Thermal correlation of the spin-½ Kitaev–Heisenberg model on the martini lattice at T = 25

The infinite martini lattice has sites A, B, C and D in each cell (x,y). With a bare letter meaning cell 0, the bonds of type 1 are the translates of A–B and C–D; those of type 2 are the translates of A–C and B–D(−1,0); those of type 3 are the translates of A–D(0,−1) and B–C. Each site has Pauli matrices X, Y, Z, and H is the sum of 5 XᵢXⱼ + YᵢYⱼ + ZᵢZⱼ over bonds of type 1, XᵢXⱼ + 5 YᵢYⱼ + ZᵢZⱼ over bonds of type 2 and XᵢXⱼ + YᵢYⱼ + 5 ZᵢZⱼ over bonds of type 3. Bound ⟨X₁X₂⟩, where spin 1 is on A and spin 2 is on B, in any equilibrium state at temperature T = 25 that has all of H's symmetries.

Bounds are rounded outwards (lower ones down, upper ones up), unless marked "about". Gaps come from the printed numbers.

In equilibrium no local operator a can lower the free energy, which gives the energy–entropy balance ⟨a†[H,a]⟩/T ≥ ⟨a†a⟩ ln(⟨a†a⟩/⟨aa†⟩). The right side is convex, and so at least its tangent (1 + t)⟨a†a⟩ − c⟨aa†⟩ whenever c ≥ eᵗ.

Number the nearby sites 3 = C, 4 = D(0,−1), 5 = D(−1,0). Then [H, X₁] = −2iZ₁Y₂ + 2iY₁Z₂ − 10iZ₁Y₃ + 2iY₁Z₃ − 2iZ₁Y₄ + 10iY₁Z₄ and [H, Z₁] = −10iY₁X₂ + 2iX₁Y₂ − 2iY₁X₃ + 10iX₁Y₃ − 2iY₁X₄ + 2iX₁Y₄, and so on. Symmetry, with complex conjugation, reduces the averages needed below to m₁ = ⟨X₁X₂⟩, m₂ = ⟨Z₁Z₂⟩, m₃ = ⟨Z₁Z₄⟩, m₄ = ⟨X₁X₄⟩, m₅ = ⟨Z₂Z₄⟩, m₆ = ⟨Y₂Y₄⟩ and m₇ = ⟨X₂X₄⟩. Each inequality is scaled to whole numbers.

For a lower bound:
a = −iY₂ + X₁Z₂ − iY₁ + Z₁X₂ has ⟨a†a⟩ = 4 − 4m₁ + 8m₂, ⟨aa†⟩ = 4 + 4m₁ and ⟨a†[H,a]⟩ = 32 − 80m₁ + 16m₂ − 40m₃ − 16m₄ − 40m₅ − 8m₆ + 8m₇, and with t = 1, c = 11/4 gives 107 + 395m₁ − 384m₂ − 40m₃ − 16m₄ − 40m₅ − 8m₆ + 8m₇ ≥ 0.
a = −iY₂ + X₁Z₂ + iY₁ − Z₁X₂ has ⟨a†a⟩ = 4 − 4m₁ − 8m₂, ⟨aa†⟩ = 4 + 4m₁ and ⟨a†[H,a]⟩ = 48 − 80m₁ − 64m₂ − 40m₃ − 16m₄ + 40m₅ + 8m₆ + 8m₇, and with t = 1, c = 11/4 gives 123 + 395m₁ + 336m₂ − 40m₃ − 16m₄ + 40m₅ + 8m₆ + 8m₇ ≥ 0.
Added with weights 6, 7, these make 1503 + 5135m₁ + 48m₂ − 520m₃ − 208m₄ + 40m₅ + 8m₆ + 104m₇ ≥ 0. As no m exceeds 1 in size, m₁ ≥ −187/395, about −0.473.

For an upper bound:
a = −iY₂ − X₁Z₂ + iY₁ + Z₁X₂ has ⟨a†a⟩ = 4 + 4m₁, ⟨aa†⟩ = 4 − 4m₁ − 8m₂ and ⟨a†[H,a]⟩ = −48 − 88m₁ − 24m₂ − 40m₃ − 16m₄ − 8m₇, and with t = 0, c = 1 gives −6 − 36m₁ − 28m₂ − 5m₃ − 2m₄ − m₇ ≥ 0.
a = −iY₂ − X₁Z₂ − iY₁ − Z₁X₂ has ⟨a†a⟩ = 4 + 4m₁, ⟨aa†⟩ = 4 − 4m₁ + 8m₂ and ⟨a†[H,a]⟩ = −32 − 72m₁ − 24m₂ − 40m₃ − 16m₄ − 8m₇, and with t = 1/4, c = 9/7 gives −199 − 2279m₁ + 1632m₂ − 280m₃ − 112m₄ − 56m₇ ≥ 0.
The positive operator (1 + X₂X₄)(1 + X₁X₄) gives 1 + m₁ + m₄ + m₇ ≥ 0.
Added with weights 57, 1, 111, these make −430 − 4220m₁ + 36m₂ − 565m₃ − 115m₄ − 2m₇ ≥ 0. As no m exceeds 1 in size, m₁ ≤ 72/1055, about 0.068.

Imposing this for every a on k connected sites, at 12 equally spaced t up to ±0.6875, with stationarity and positive density matrices on k + 1 sites, is a semidefinite program. Gaps are relative to the size of a 14-site cluster's uncertified −0.19.
k | shapes of k sites | unknown averages | m₁ ≥ | m₁ ≤ | gap | time
1 | 2 | 4 | −1.000 | 0.275 | 671% | 0.1 s
2 | 2 | 9 | −0.312 | −0.105 | 109% | 0.2 s
3 | 3 | 87 | −0.234 | −0.138 | 51% | 2 s

At k = 3, the range is [−0.578, 0.578] without the balance inequalities, [−0.476, −0.128] with only the negative t, [−0.234, −0.118] with only the positive t, and [−0.240, −0.136] with four t up to ±0.5625. Leaving out stationarity changes neither end by as much as 0.001. At other temperatures, with the t spaced to suit, it is [−0.053, −0.046] at T = 100, [−0.111, −0.085] at T = 50, [−0.441, −0.174] at T = 25/2 and [−0.576, −0.184] at T = 25/4.